33 electrons with spin and two valleys in a two-dimensional parabolic dot

N = 33 electrons with spin and two valleys have H = Σ½(pᵢ² + rᵢ²) + ΣV(rᵢⱼ) on ℝ², in oscillator units, with V = 0.5/r for each of 528 pair distances r. E is the ground-state energy.

Bounds are rounded outwards (lower ones down, upper ones up), and the constants in the tangent and Onsager bounds in the safe direction. Gaps come from the printed numbers.

Filling shells gives 4 × 1 + 8 × 2 + 12 × 3 + 9 × 4 = 92 for V = 0, of which 91 is internal. Keeping fractions x of the internal kinetic energy and y of the trap leaves 91√(xy).

Tangent: convexity in r² gives 1/r ≥ 3/(2 × 3) − r²/(2 × 3³). Over 528 pairs that uses 33 × 0.5/3³ ≤ 0.61112 of the trap, so E ≥ 1 + 91√0.38888 + 396/3, at least 189.74.

Pairs: give them 0.2 of the kinetic energy and 0.7 of the trap, as 0.4p²/33 + 0.7r²/66 + 0.5/r each. Its levels are certified to be at least 0.2811 if even and 0.2826 if odd, and the Young diagram [4⁸,1] allows the most even pairs, (528 − 72)/2 = 228. So E ≥ 1 + 91√(0.8 × 0.3) + 228 × 0.2811 + 300 × 0.2826 ≥ 194.45. Giving them everything, as Hall and Post do, yields 186.92.

Onsager: centre a countercharge 33 on the centre of mass, ρ = 0, with surface density ∝ √(3.9² − ρ²). In the plane its potential is at least 24.75π(1 − ρ²/30.42)/3.9, and its self-energy is 326.7π/3.9. Spreading each electron on a sphere of radius 3.9/√99 costs at most √99/3.9. As field energy is positive, ΣV + 0.655393 × ½Σρᵢ² ≥ 0.5 × (394.7531 − 84.1913) up to rounding, so E ≥ 1 + 91√0.344607 + 155.2809, at least 209.70.

From above, average the C(16, 9) determinants of least quanta at internal frequency Ω. By relative quanta q, with 1/r in units of √(πΩ/2):
q | pairs | ⟨1/r⟩ | product
0 | 2997/32 | 1 | 93.656
1 | 5475/32 | 1/2 | 85.547
2 | 90 | 1/2 | 45.000
3 | 1683/16 | 3/8 | 39.445
4 | 1197/32 | 3/8 | 14.027
5 | 855/32 | 5/16 | 8.350
6 | 63/16 | 5/16 | 1.230
The sum is 287.255, so the energy is 1 + 45.5(Ω + 1/Ω) + 180.010√Ω, and Ω = 0.52 gives E ≤ 241.97.

Relative to the shift 241.97 − 92, the gaps are 35% for the tangent, 32% for pairs and 22% for Onsager, so 209.70 ≤ E ≤ 241.97.

For other N:
N | free | tangent point | tangent bound | radius | Onsager | Ω | upper
16 | 32 | 2.45 | 58.66 | 3.25 | 60.44 | 0.57 | 73.45
32 | 88 | 3 | 180.53 | 3.85 | 198.97 | 0.52 | 230.04
34 | 96 | 3.05 | 199.09 | 3.9 | 220.63 | 0.51 | 254.11
66 | 256 | 3.7 | 586.33 | 4.7 | 685.10 | 0.47 | 760.52